Temple's inequality for a linear rotor in an axial field

(a) A linear rotor has H = L² + V with V = −(1/4) cos θ − 2 cos³θ, in units of its rotational constant. E₀ is its lowest energy with L_z = 1. Enclose E₀ from the mean and variance of H in simple states, with a proved bound on the next level.
(b) As in (a), with V = −(1/2) cos θ − 2 cos³θ.
(c) As in (a), with V = −cos θ − 2 cos³θ.

Bounds are rounded outwards (lower ones down, upper ones up), and energy variances are rounded up. Gaps and percentages come from the rounded numbers as printed.

(a) Writing ψ = f(θ) sin θ e^(iϕ) turns H into −∇² + V on f, where ∇²f = f″ + 3f′ cot θ, with weight sin³θ, and V gains the constant 2. With c = cos θ ∈ [−1, 1] and the constant 2 included, V = −2c³ − c/4 + 2.

Let E₁ be the next level in this sector. Without V, level n is n(n + 3). Since
  V + 1/4 = −2c³ − c/4 + 9/4 = (1 − c)[2(c + 1/2)² + 7/4] ≥ 0
min–max gives E₁ ≥ 4 − 1/4 = 15/4.

If E₁ ≥ ρ, then (H − E₀)(H − ρ) ≥ 0, so a state of mean energy η < ρ and variance σ² gives Temple's bounds η − σ²/(ρ − η) ≤ E₀ ≤ η. Take ρ = 15/4.

For f = 1 + c/3, (H − 2)f = −2c⁴/3 − 2c³ − c²/12 + 13c/12. Averaging over the normalized measure, ⟨cⁿ⁺²⟩/⟨cⁿ⟩ = (n + 1)/(n + 5) and odd moments vanish, so ⟨c²⟩ = 1/5, ⟨c⁴⟩ = 3/35, ⟨c⁶⟩ = 1/21 and ⟨c⁸⟩ = 1/33. Then
  ‖f‖² = ⟨c²/9 + 2c/3 + 1⟩ = 1/45 + 1 = 46/45
  (f, (H − 2)f) = ⟨−2c⁵/9 − 4c⁴/3 − 73c³/36 + 5c²/18 + 13c/12⟩ = −4/35 + 1/18 = −37/630
  ‖(H − 2)f‖² = ⟨4c⁸/9 + 8c⁷/3 + 37c⁶/9 − 10c⁵/9 − 623c⁴/144 − 13c³/72 + 169c²/144⟩ = 4/297 + 37/189 − 89/240 + 169/720 = 2027/27720
so η = 2 + (−37/630)/(46/45) = 1251/644 and σ² = (2027/27720)/(46/45) − (37/644)² < 0.0683. Thus E₀ ≥ 1251/644 − 0.0683/(15/4 − 1251/644) > 1.904.

So 1.904 ≤ E₀ ≤ 1.943, a gap of 0.93% of the height above the bottom of the well (4.19). Numerically (uncertified) E₀ ≈ 1.9362. On the same scale the lower bound misses it by 0.77%, and the upper by 0.16%. Weinstein's η − σ, which is first order in σ, gives only E₀ ≥ 1.681 for this state.

(b) With c = cos θ ∈ [−1, 1] and the constant 2 included, V = −2c³ − c/2 + 2.

Without V, level n is n(n + 3). Since
  V + 1/2 = −2c³ − c/2 + 5/2 = (1 − c)[2(c + 1/2)² + 2] ≥ 0
min–max gives E₁ ≥ 4 − 1/2 = 7/2.

Take ρ = 7/2.

For f = 1 + c/3, (H − 2)f = −2c⁴/3 − 2c³ − c²/6 + 5c/6. Averaging over the normalized measure, ⟨cⁿ⁺²⟩/⟨cⁿ⟩ = (n + 1)/(n + 5) and odd moments vanish, so ⟨c²⟩ = 1/5, ⟨c⁴⟩ = 3/35, ⟨c⁶⟩ = 1/21 and ⟨c⁸⟩ = 1/33. Then
  ‖f‖² = ⟨c²/9 + 2c/3 + 1⟩ = 1/45 + 1 = 46/45
  (f, (H − 2)f) = ⟨−2c⁵/9 − 4c⁴/3 − 37c³/18 + c²/9 + 5c/6⟩ = −4/35 + 1/45 = −29/315
  ‖(H − 2)f‖² = ⟨4c⁸/9 + 8c⁷/3 + 38c⁶/9 − 4c⁵/9 − 119c⁴/36 − 5c³/18 + 25c²/36⟩ = 4/297 + 38/189 − 17/60 + 5/36 = 1457/20790
so η = 2 + (−29/315)/(46/45) = 615/322 and σ² = (1457/20790)/(46/45) − (29/322)² < 0.0605. Thus E₀ ≥ 615/322 − 0.0605/(7/2 − 615/322) > 1.871.

So 1.871 ≤ E₀ ≤ 1.910, a gap of 0.88% of the height above the bottom of the well (4.41). Numerically (uncertified) E₀ ≈ 1.9055. On the same scale the lower bound misses it by 0.78%, and the upper by 0.10%. Weinstein's η − σ, which is first order in σ, gives only E₀ ≥ 1.663 for this state.

(c) With c = cos θ ∈ [−1, 1] and the constant 2 included, V = −2c³ − c + 2.

Without V, level n is n(n + 3). Since
  V + 1 = −2c³ − c + 3 = (1 − c)[2(c + 1/2)² + 5/2] ≥ 0
min–max gives E₁ ≥ 4 − 1 = 3.

Take ρ = 3.

For f = 1 + c/2, (H − 2)f = −c⁴ − 2c³ − c²/2 + c. Averaging over the normalized measure, ⟨cⁿ⁺²⟩/⟨cⁿ⟩ = (n + 1)/(n + 5) and odd moments vanish, so ⟨c²⟩ = 1/5, ⟨c⁴⟩ = 3/35, ⟨c⁶⟩ = 1/21 and ⟨c⁸⟩ = 1/33. Then
  ‖f‖² = ⟨c²/4 + c + 1⟩ = 1/20 + 1 = 21/20
  (f, (H − 2)f) = ⟨−c⁵/2 − 2c⁴ − 9c³/4 + c⟩ = −6/35
  ‖(H − 2)f‖² = ⟨c⁸ + 4c⁷ + 5c⁶ − 15c⁴/4 − c³ + c²⟩ = 1/33 + 5/21 − 9/28 + 1/5 = 97/660
so η = 2 + (−6/35)/(21/20) = 90/49 and σ² = (97/660)/(21/20) − (8/49)² < 0.114. Thus E₀ ≥ 90/49 − 0.114/(3 − 90/49) = 42599/24500 > 1.738.

So 1.738 ≤ E₀ ≤ 1.837, a gap of 2.0% of the height above the bottom of the well (4.83). Numerically (uncertified) E₀ ≈ 1.8265. On the same scale the lower bound misses it by 1.8%, and the upper by 0.22%. Weinstein's η − σ, which is first order in σ, gives only E₀ ≥ 1.499 for this state.